Weighted clusters for a compass–Heisenberg-type model on a 1/4-depleted square lattice, K = (−1, −1), J = −0.2

Spins 1/2 with Pauli matrices σ = (X, Y, Z) sit on an infinite square lattice with 1/4 of its sites removed. Its 2D cell has six sites (A1, A2, B1, B2, C1, C2), and B2(1,1) is B2 shifted by (1,1) cells. Each cell's eight bonds form two symmetry classes:
class 1, K₁ = −1: x-bonds A1–B1, A1–B2(1,1); y-bonds A2–B1(0,−1), A2–B2 (making chains)
class 2, K₂ = −1: x-bonds A2–C1, A2–C2; y-bonds A1–C1, A1–C2 (making squares)
H = Σ K σᵞᵢσᵞⱼ + J Σ σᵢ·σⱼ counts each bond once, with J = −0.2. Here γ is the bond's own axis. Bound the ground-state energy per site, e.

Bounds are rounded outwards (lower ones down, upper ones up). Unless stated otherwise, gaps and percentages come from the printed numbers.

Let k₁, k₂ be the means of ⟨σᵞσᵞ⟩ over each class and c₁, c₂ those of ⟨σ·σ⟩ over each class. Then e = −(2/3)k₁ − (2/3)k₂ − (2/15)c₁ − (2/15)c₂. A symmetry that permutes the bonds' axes permutes X, Y and Z with them, by a rotation that includes time reversal if the permutation is odd. One bond is diagonal in Bell states, with levels 1.6, 0.8, −1.2, −1.2. Term by term, e ≥ −(4/3) × 1.2 = −1.6000.

Any state bounds e from above. These repeat a unit along the given cell vectors, perhaps with commuting or disjoint gates on top, so that interval arithmetic can evaluate them on the infinite lattice.
optimized unit | repeated by | e ≤
six unentangled spins | (1,0) (0,1) | −0.9333
six spins with 8 commuting gates exp(−iθSᶻSᶻ), one a bond, in local axes | (1,0) (0,1) | −1.0239
one 12-site cluster | (1,1) (1,−1) | −1.0189
one 12-site cluster joined by three 4-site gates | (1,1) (1,−1) | −1.0342

For Anderson's cluster bound, spread one cell's total couplings, −4 for k₁, −4 for k₂, −0.8 for c₁ and −0.8 for c₂, over the matching terms in a cluster, to make an operator W. Averaged over its symmetry copies, ⟨W⟩ = 6e in the ground state, so e ≥ λ/6 for its lowest eigenvalue λ. The weights can be tuned, and other terms added with weights that cancel over equivalent places, since neither changes that average. These are six of 48 clusters tried with tuned weights, each the best trade-off of bound and simplicity in its size range, except III, picked as a weaker contrast:
I, a class-2 bond with two of its four neighbours and one further site: A2, C1, A1, B1(0,−1), A1(0,−1)
II, a class-1 bond with its four neighbours and one further site: A1, B1, B2(1,1), C2, A2(0,1), C1, A2
III, a class-2 square with its four neighbours: A1, C1, A2, C2, B1, B2, B1(0,−1), B2(1,1)
IV, a class-2 bond with its four neighbours and three further sites: A2, C1, A1, C2, B1(0,−1), B2, B2(1,1), A1(0,−1), A1(−1,−1)
V, a class-2 square with its four neighbours and three further sites: A1, C1, A2, C2, B1(0,−1), B1, B2, B2(1,1), A1(−1,−1), A1(0,−1), A2(0,1)
VI, a class-2 square with its four neighbours and four further sites: A1, C1, A2, C2, B1, B2, B1(0,−1), B2(1,1), A1(0,−1), A2(0,1), A1(−1,−1), A2(1,1)

The table has certified lower bounds on e, with the number of free weights in brackets. The gap is from a row's best bound to the best trial state's energy, relative to that energy's magnitude, 1.0342.
cluster | sites | bonds by class | equal weights | tuned weights | added pair terms | added four-site terms | gap | seconds
I | 5 | 2+2 | −1.1566 | −1.1343 (4) | −1.1335 (10) | none free | 9.6% | <0.1
II | 7 | 3+4 | −1.1721 | −1.0924 (10) | −1.0750 (32) | not run | 3.9% | 0.3
III | 8 | 4+4 | −1.1254 | none free | none free | none free | 8.8% | <0.1
IV | 9 | 5+4 | −1.1183 | −1.0780 (14) | −1.0653 (66) | not run | 3.0% | 10
V | 11 | 7+4 | −1.1122 | −1.0681 (18) | −1.0615 (121) | not run | 2.6% | 44
VI | 12 | 8+4 | −1.1090 | −1.0646 (2) | −1.0607 (5) | not run | 2.6% | 2
On VI, tuned weights close 59% of the gap from −1.1090 and added pair terms 5.2%. The 7 sites of II beat the 8 of III by 0.0504.

Number the sites of VI from 1 to 12. Each row's terms share its weight evenly.
for | terms | equal weight | mean in a ground state of that W | tuned weight
k₁ | 1–5, 1–8, 3–6, 3–7 | −2 | 0.378 | −3
k₁ | 5–10, 6–11, 7–9, 8–12 | −2 | 0.876 | −1
k₂ | 1–2, 1–4, 2–3, 3–4 | −4 | 0.668 | −4
c₁ | 1–5, 1–8, 3–6, 3–7 | −0.4 | 0.860 | −0.7
c₁ | 5–10, 6–11, 7–9, 8–12 | −0.4 | 0.973 | −0.1
c₂ | 1–2, 1–4, 2–3, 3–4 | −0.8 | 0.924 | −0.8
Equal weights let k₁ be 0.378 on 1–5 but 0.876 on the equivalent 5–10. Tuning gives these two terms the weights −0.75 and −0.25, and both means become 0.611 in a mixture of the tuned W's lowest states. With these rounded weights, interval Cholesky factorization proves W ≥ −6.3891, so e ≥ −1.0649. The table's −1.0646 comes from a separate certificate, with the weights tuned to seven decimals.

That optimum still tells apart operators that the lattice makes equivalent. Added terms equalize the sets (a) and (b) in turn, each the best of up to four tried, using two of the three further free weights.
set | added terms | mean just before its turn | weight
(a) | X₃X₆, X₃X₇, Y₁Y₅, Y₁Y₈ | 0.477 | −0.28
(a) | X₅X₁₀, X₈X₁₂, Y₇Y₉, Y₆Y₁₁ | 0.600 | 0.28
(b) | X₁X₁₀, X₁X₁₂, Y₃Y₉, Y₃Y₁₁ | 0.392 | −0.43
(b) | X₃X₉, X₃X₁₁, Y₁Y₁₀, Y₁Y₁₂ | 0.462 | 0.43
The six earlier weights are now −2.84, −1.16, −4, −0.64, −0.16, −0.8. With this rounding, W ≥ −6.3643, so e ≥ −1.0608, a gain of 0.0041. With unrounded weights, the two steps bring 36% and 64% of the gain. The table's −1.0607 comes from a separate certificate, with all five free weights tuned to seven decimals.

The best lower bound is the table's entry for VI with added pair terms, whose certificate isn't printed. So −1.0607 ≤ e ≤ −1.0342, which is 0.1009 to 0.1274 below the unentangled state's −0.9333. Diagonalizing 12 sites with periods (1,1) (1,−1) gives an uncertified −1.0525.
uncertified mean | optimum of cluster VI | best trial state | difference × coefficient in e
k₁ | 0.6078 | 0.5863 | 0.0143
k₂ | 0.6160 | 0.5932 | 0.0152
c₁ | 0.9124 | 0.9160 | −0.0005
c₂ | 0.9242 | 0.9440 | −0.0026
The last column adds up to 0.0264, which differs from cluster VI's gap of 0.0265 owing to rounding.

Retuning cluster V, without added terms, at other values of J gives these bounds, beside its uncertified means:
J | e ≥ | k₁ | k₂ | c₁ | c₂
−0.8 | −1.8370 | 0.60 | 0.59 | 0.97 | 0.98
−0.6 | −1.5769 | 0.61 | 0.59 | 0.96 | 0.98
−0.4 | −1.3196 | 0.61 | 0.60 | 0.95 | 0.96
0 | −0.8355 | 0.62 | 0.64 | 0.61 | 0.63
0.2 | −0.7409 | 0.62 | 0.60 | 0.29 | 0.25
0.6 | −0.8133 | −0.11 | −0.09 | −1.20 | −1.15
Used as a trial state at another J, the original ground state has energy e + ((2/3)c₁ + (2/3)c₂)(J + 0.2), which can't be below that row's bound. Since e ≤ −1.0342, J = 0 gives (2/3)c₁ + (2/3)c₂ ≥ (−0.8355 + 1.0342)/0.2 ≥ 0.993.